Rydberg blockade on a king's graph with vacancies (11 atoms), at detuning Δ = 1.5

11 atoms sit on a square grid of spacing 1 (dots are empty):
  1  2  3  4
  5  6  7  8
  .  9 10 11
A radius of 1.6 blockades 26 pairs. No such pair may be doubly excited. In units of half the Rabi frequency, H = −Σ σˣᵢ − Δk on the allowed configurations, where k counts excited atoms and Δ = 1.5. Bound the lowest energy E₀.

Bounds, including those on Hψ/ψ, ⟨k⟩ and the cliques' levels, are rounded outwards (lower ones down, upper ones up). Widths come from the printed bounds.

Keeping the blockade only inside the cliques {1,2,5,6}, {3,4}, {7,8,10,11}, {9} enlarges the space, which can only lower the energy. Each clique is then a superatom whose drive grows as √size, with lowest level −(1.5 + √(2.25 + 4×4))/2 > −2.887, −(1.5 + √(2.25 + 4×2))/2 > −2.351 and −(1.5 + √(2.25 + 4×1))/2 = −2, so E₀ ≥ −2×2.887 − 2.351 − 2 = −10.125.

Off-diagonal elements are ≤ 0, so E₀ ≥ min Hψ/ψ for any ψ > 0 (Barta). The N(k) configurations with k excitations leave at most F(k) atoms free to be excited. Take ψ = 0.93ᵏ. Then Hψ/ψ (last column) is lowest for an excited set that leaves the most free:
k | N | such a set | its free atoms | F | −k/0.93 − 1.5k − 0.93F ≥
0 | 1 | {} | {1…11} | 11 | −10.23
1 | 11 | {1} | {3,4,7…11} | 7 | −9.09
2 | 29 | {4,11} | {1,2,5,6,9} | 5 | −9.81
3 | 20 | {1,9,11} | {3,4} | 2 | −9.59
4 | 3 | {1,3,9,11} | {} | 0 | −10.31
So this ψ gives E₀ ≥ −10.31. From above, ψ = 1.4ᵏ weights the rows by N×1.96ᵏ ≈ 1, 21.6, 111, 151, 44.3. The unrounded weights give ⟨k⟩ ≥ 2.655, so E₀ ≤ −(1.5 + 2/1.4)⟨k⟩ ≤ −7.77.

Now let ψ be any function of k. Barta gives E₀ ≥ −9.76 if every ratio r(k) = ψ(k+1)/ψ(k) has F(k)r(k) ≤ 9.76 − 1.5k − k/r(k−1). Rounding each down:
  r(0) = 9.76/11 → 0.887
  r(1) = (9.76 − 1.5 − 1/0.887)/7 → 1.018
  r(2) = (9.76 − 3 − 2/1.018)/5 → 0.959
  r(3) = (9.76 − 4.5 − 3/0.959)/2 → 1.065
and finally 9.76 − 6 − 4/1.065 ≈ 0.0041 ≥ 0. This is a tridiagonal eigenproblem with squared off-diagonals (k+1)F(k) = 11, 14, 15, 8. Rayleigh's upper bound replaces F(k) by its mean (k+1)N(k+1)/N(k), giving 11, 2²×29/11 ≈ 10.5, 3²×20/29 ≈ 6.21, 4²×3/20 ≈ 2.40.

Or each excited atom brings its own factor:
atoms | neighbours | factor | true occupation ≈
1 | 1: {2,5,6} | 1.05 | 0.51
4 | 4: {3,7,8} | 1.11 | 0.53
11 | 11: {7,8,10} | 1.48 | 0.75
5 | 5: {1,2,6,9} | 0.55 | 0.01
9 | 9: {5,6,7,10} | 1.48 | 0.73
2 | 2: {1,3,5,6,7} | 1.05 | 0.19
3 | 3: {2,4,6,7,8} | 1.11 | 0.19
8 | 8: {3,4,7,10,11} | 0.32 | 0.01
10 | 10: {6,7,8,9,11} | 0.5 | 0.01
6 | 6: {1,2,3,5,7,9,10} | 0.32 | 0.01
7 | 7: {2,3,4,6,8,9,10,11} | 0.23 | 0.001
Of the 64 configurations, none is worse than the first of these three:
  {2,8,9} excited, none free: −4.5 − 1/1.05 − 1/0.32 − 1/1.48 ≥ −9.254
  {1,8,9} excited, none free: −4.5 − 1/1.05 − 1/0.32 − 1/1.48 ≥ −9.254
  {6,8} excited, none free: −3 − 2/0.32 ≥ −9.250
So E₀ ≥ −9.254, against −10.31 with one factor.

Barta's and Rayleigh's bounds, each optimized separately, with parameters counted after symmetry and widths relative to the 2.6139 that driving provably gains below −6:
  ψ(k), from the two tridiagonal eigenvalues (4 parameters): [−9.7577, −7.9299], 70%
  a factor per excited atom (11 parameters): [−9.2051, −8.5910], 23%
  × a function of k (14 parameters): [−8.9155, −8.5960], 12%
  × a factor per free atom (22 parameters): [−8.6798, −8.6123], 2.6%
  × pair factors at distance 2 in the blockade graph (39 parameters, 0.1 s): [−8.6582, −8.6131], 1.7%
  eigenvector (all 64 configurations): [−8.6140, −8.6139]

Eigenvectors also give E₀ ≥ −7.9011 at Δ = 1.25 and −9.3726 at 1.75. By concavity in Δ, the ground state's ⟨k⟩ lies between 4(8.6139 − 7.9011) = 2.8512 and 4(9.3726 − 8.6139) = 3.0348.